A quantum dot of 14 unit cubes in two layers

Layer 1:
A B ·
C D E
F G H

Layer 2:
I J ·
K L ·
M N ·

Layers are stacked along z, with x to the right and y up the page. Bound the lowest eigenvalue λ of the continuum −∇² in the union of A to N, with ψ = 0 on its surface. Where is the coarse lower bound's slack?

Bounds are rounded outwards (lower ones down, upper ones up). Gaps come from the printed bounds.

Enlarging the dot lowers λ, so the enclosing 3×3×2 box gives λ ≥ π²(1/9 + 1/9 + 1/4) ≥ 4.660. The ball of the same volume 14, with a radius just under 1.4952, lies lower too (Faber–Krahn), so λ ≥ π²/1.4952² ≥ 4.414. Along a wall-to-wall chord of length ℓ, the kinetic energy is at least π²/ℓ² per unit probability. Summed over the axis-parallel chords through a point, 1/ℓ² is 1/9 + 1/9 + 1/4 = 17/36 in C, D, F and G; 1/9 + 1/4 + 1/4 = 11/18 in A, B, I, J, K, L, M and N; 1/9 + 1/4 + 1 = 49/36 in E and H. So λ ≥ 17π²/36 ≥ 4.660.

A plane section, which costs at least its own lowest level (certified separately), can replace two of the chords. Each cube then pays for its section and for the chord normal to it.

normal | sections and their lower bounds | a cheapest cube | λ ≥
x | ACFIKM, BDGJLN 3.56; EH 12.33 | C: 3.56 + π²/9 | 4.65
y | CDEKL, FGHMN 4.69; ABIJ 4.93 | C: 4.69 + π²/9 | 5.78
z | ABCDEFGH 2.72; IJKLMN 3.56 | A: 2.72 + π²/4 | 5.18

The inscribed 2×3×2 box ABCDFGIJKLMN gives λ ≤ 11π²/18 ≤ 6.032. A better trial state mixes the normalized ground states of two boxes, each extended by zero: u₁ on ABCDFGIJKLMN (2×3×2, level 6.032) and u₂ on CDEFGH (3×2×1, level 13.44). Where they overlap, (∫uᵢuⱼ, ∫∇uᵢ·∇uⱼ) is (0.394, 1.84) for u₁u₂. These are rounded to the safe side, and ψ = 25u₁ + 2u₂ has ∫ψ² ≥ 668.4 and ∫|∇ψ|² ≤ 4007.76, so λ ≤ 5.997.

Hersch's method gives each shared face its own number p, and adds p∫ψ² over that face to the energy on one side and −p∫ψ² on the other, which changes nothing in total. Each cube then separates into intervals with these Robin coefficients at their ends (∞ at walls), and λ is at least the lowest cube's level. The table gives each interval's two coefficients and its ground state, with rounded constants and coordinates measured within the cube, and adds up the exact levels, each rounded down.

cube | x ends: ground state | y | z | level ≥
A | (∞, −0.13): sin(1.48x) | (−0.62, ∞): sin(1.03(1−y)) | (∞, 0.02): sin(1.58z) | 2.20 + 1.05 + 2.50 = 5.75
B | (0.13, ∞): sin(1.65(1−x)) | (−0.86, ∞): sin(0.639(1−y)) | (∞, 0.09): sin(1.63z) | 2.72 + 0.40 + 2.64 = 5.76
C | (∞, −0.1): sin(1.50x) | (0.57, 0.62): cos(1.04y − 0.50) | (∞, −0.02): sin(1.56z) | 2.26 + 1.08 + 2.42 = 5.76
D | (0.1, 2.82): sin(1.24(1−x) + 0.41) | (0.56, 0.86): cos(1.12y − 0.46) | (∞, 0.27): sin(1.73z) | 1.53 + 1.25 + 2.97 = 5.75
E | (−2.82, ∞): sinh(2.80(1−x)) | (0.73, ∞): sin(1.93(1−y)) | (∞, ∞): sin(πz) | −7.84 + 3.73 + 9.86 = 5.75
F | (∞, −0.15): sin(1.47x) | (∞, −0.57): sin(1.09y) | (∞, −0.02): sin(1.56z) | 2.15 + 1.18 + 2.42 = 5.75
G | (0.15, 2.26): sin(1.20(1−x) + 0.49) | (∞, −0.56): sin(1.10y) | (∞, 0.34): sin(1.76z) | 1.45 + 1.20 + 3.10 = 5.75
H | (−2.26, ∞): sinh(2.21(1−x)) | (∞, −0.73): sin(0.876y) | (∞, ∞): sin(πz) | −4.87 + 0.76 + 9.86 = 5.75
I | (∞, −0.07): sin(1.52x) | (−0.63, ∞): sin(1.02(1−y)) | (−0.02, ∞): sin(1.56(1−z)) | 2.32 + 1.03 + 2.42 = 5.77
J | (0.07, ∞): sin(1.61(1−x)) | (−0.69, ∞): sin(0.935(1−y)) | (−0.09, ∞): sin(1.51(1−z)) | 2.60 + 0.87 + 2.28 = 5.75
K | (∞, −0.14): sin(1.48x) | (0.57, 0.63): cos(1.04y − 0.50) | (0.02, ∞): sin(1.58(1−z)) | 2.17 + 1.08 + 2.50 = 5.75
L | (0.14, ∞): sin(1.66(1−x)) | (0.56, 0.69): cos(1.06y − 0.49) | (−0.27, ∞): sin(1.38(1−z)) | 2.73 + 1.12 + 1.89 = 5.74
M | (∞, −0.19): sin(1.44x) | (∞, −0.57): sin(1.09y) | (0.02, ∞): sin(1.58(1−z)) | 2.07 + 1.18 + 2.50 = 5.75
N | (0.19, ∞): sin(1.68(1−x)) | (∞, −0.56): sin(1.10y) | (−0.34, ∞): sin(1.32(1−z)) | 2.83 + 1.20 + 1.73 = 5.76

Hence λ ≥ 5.74, set by L, which falls short of the planes' 5.78. Subdividing tightens this. Each row below uses the optimal p on its grid for the lower bound, and Rayleigh–Ritz with piecewise triquadratic functions for the upper one. Graded parts grow as 1:3:5 from both ends.

parts per side | numbers p | functions | lower | upper | gap/upper | time
1 | 23 | 51 | 5.76 | 5.94 | 3.0% | 8 ms
2 equal | 260 | 623 | 5.811 | 5.887 | 1.3% | 40 ms
4 equal | 2384 | 6015 | 5.842 | 5.878 | 0.61% | 0.6 s
4 graded | 2384 | 6015 | 5.851 | 5.876 | 0.43% | 0.6 s
6 graded | 8388 | 21551 | 5.862 | 5.875 | 0.22% | 6.0 s

With undivided cubes, the best p makes all 14 levels equal, and their Lagrange multipliers act as probabilities. On the best trial state the 14 inequalities have a total slack of 5.875 − 5.76 ≈ 0.12. The shares, uncertified, are:

cube | multiplier | trial probability | slack
D | 18.9% | 17.6% | 59.2%
L | 15.1% | 15.1% | 5.3%
C | 13.2% | 14.3% | 0.2%
K | 13.4% | 14.0% | 0.6%
G | 6.8% | 6.2% | 20.0%
N | 5.2% | 5.1% | 2.5%
F | 4.4% | 4.7% | 0.1%
B | 4.7% | 4.7% | 1.8%
M | 4.4% | 4.6% | 0.3%
J | 4.4% | 4.5% | 0.1%
A | 4.2% | 4.4% | 0.1%
I | 4.1% | 4.3% | <0.1%
E | 0.8% | 0.3% | 7.5%
H | 0.4% | 0.2% | 2.3%